CH₃ torsion in ethaneselenol: the A–E splitting

The CH₃ group of ethaneselenol (SMILES CC[SeH]), with the dihedral C–C–Se–H near 175°, turns about its C–C bond. In cm⁻¹, on 2π-periodic functions,

H = −5.81 d²/dφ² + V, V = 1149(1 − cos 3φ)/2 − 12(1 − cos 6φ)/2.

V was fitted to MP2/def2-TZVPP energies along a relaxed scan, and F = 5.81 comes from the reduced moment of inertia; the rounded numbers define H.

H mixes the waves exp(imφ) only within a class of m modulo 3. Let E_A and E_E be the lowest levels for m ≡ 0 and m ≡ 1, and bound δ = E_E − E_A. All claims are about this model, not about experiment.

Bounds, including derived ones, are rounded outwards (lower ones down, upper ones up). Widths, ratios and the difference of two Ritz values come from the printed numbers.

With c = cos 3φ, V = 562.5 − 574.5c + 12c² ≥ 0. The positive function exp(bc) has local energy Hψ/ψ = V + 52.29(bc − b²(1 − c²)). At b = 2.17 that is 316.2716 − 461.0307c + 258.2284c², least at c = 0.893, so by Barta's inequality both levels are at least 110.49.

In plane waves the diagonal is 5.81m² + 568.5, and m is coupled to m ± 3 by −287.25 and to m ± 6 by 3. For E_E keep the 5 waves m = −5, −2, 1, 4, 7, whose diagonal entries are 713.75, 591.74, 574.31, 661.46, 853.19. The lowest eigenvector of this block is about (0.271, 0.559, 0.634, 0.429, 0.168), and gives E_E ≤ 128.8.

Since V ≥ 0 and E_E ≤ 128.8, on the omitted waves H − E_E is at least the diagonal matrix 5.81m² − 128.8, which is 243.04 at m = −8, 452.2 at m = 10, 574.21 at m = −11 and 853.09 at m = 13, and larger beyond. Eliminating them (a Schur complement) therefore takes at most Σₘ H_am H_mb/(5.81m² − 128.8) from the block, as a matrix in a and b. The corners lose 287.25²/243.04 + 3²/574.21 = 339.52 at m = −5 and 287.25²/452.2 + 3²/853.09 = 182.48 at m = 7; the off-diagonal entries beside them lose −3.55 and −1.91, and the diagonal loses 0.0370 at m = −2 and 0.0199 at m = 4. With 73.8 subtracted from its diagonal, the lowered block has the positive pivots 300.4, 250.0, 176.9, 132.2, 1.5. So E_E ≥ 73.8.

Keeping more waves of least |m| in each class gives (fewer than 3 do not bound δ, and are left out):

waves | E_A | E_E | δ | width/final δ | time
3 | [−3499, 189] | ≤ 193.5 | no bound | – | 6 ms
5 | [95.7, 126.9] | [73.8, 128.8] | [−54, 34] | 4600000 | 20 ms
7 | [116.3, 117.8] | [115.8, 118.1] | [−2.0, 1.8] | 200000 | 30 ms
9 | [116.993, 117.034] | [116.979, 117.055] | [−0.06, 0.07] | 6900 | 50 ms
11 | [117.00610, 117.00676] | [117.0058, 117.0074] | [−0.0010, 0.0013] | 120 | 70 ms
13 | [117.0062602, 117.0062664] | [117.006277, 117.006294] | [1.0×10⁻⁵, 3.4×10⁻⁵] | 1.3 | 100 ms
15 | [117.006261353, 117.006261387] | [117.00628028, 117.00628039] | [1.889×10⁻⁵, 1.904×10⁻⁵] | 0.0079 | 100 ms
17 | [117.00626135812, 117.00626135823] | [117.00628029754, 117.00628029794] | [1.893931×10⁻⁵, 1.893982×10⁻⁵] | 2.7×10⁻⁵ | 100 ms

With 3 waves the omitted floor, 145.25 at |m| = 5, is not above the rounded upper bound 193.5, so E_E has no Schur bound. Barta's bound misses E_A by 6.5, or 340000 times δ, and the Schur bound overtakes it with 7 waves. The two levels' brackets separate with 13 waves. The difference of two Ritz values is no bound: with 11 waves it is 0.00064. For ethaneselenol the splitting is 567.78 to 567.81 kHz, 3.26×10⁻⁶ of the free rotor's value 5.81 cm⁻¹.

Changing one thing at a time:

change | waves | E_A | δ | lower end/1.893931×10⁻⁵
CD₃ (F = 3.15) | 23 | [86.748, 86.749] | [2.090×10⁻⁸, 2.091×10⁻⁸] | 0.00110
CT₃ (F = 2.26) | 25 | [73.689, 73.690] | [2.009×10⁻¹⁰, 2.010×10⁻¹⁰] | 1.06×10⁻⁵
cos 6φ term dropped | 17 | [119.19, 119.20] | [1.73901×10⁻⁵, 1.73916×10⁻⁵] | 0.918
coefficient 1149 lowered to 980 | 17 | [107.47, 107.48] | [7.045×10⁻⁵, 7.046×10⁻⁵] | 3.72
coefficient 1149 raised to 1300 | 19 | [124.92, 124.93] | [6.296×10⁻⁶, 6.297×10⁻⁶] | 0.332

Without the term in cos 6φ H is Mathieu's operator with q = 1149/52.29 ≈ 21.9736. The deep-well formula 313.74·√(2/π)·q^(3/4)·exp(−4√q) gives 1.827×10⁻⁵, which is 1.05 times the certified 1.73901×10⁻⁵.

Gaps and ratios use the printed bounds unless stated. Intermediate decimals and uncertified values are each rounded from full precision. The final splitting is the row with 17 waves.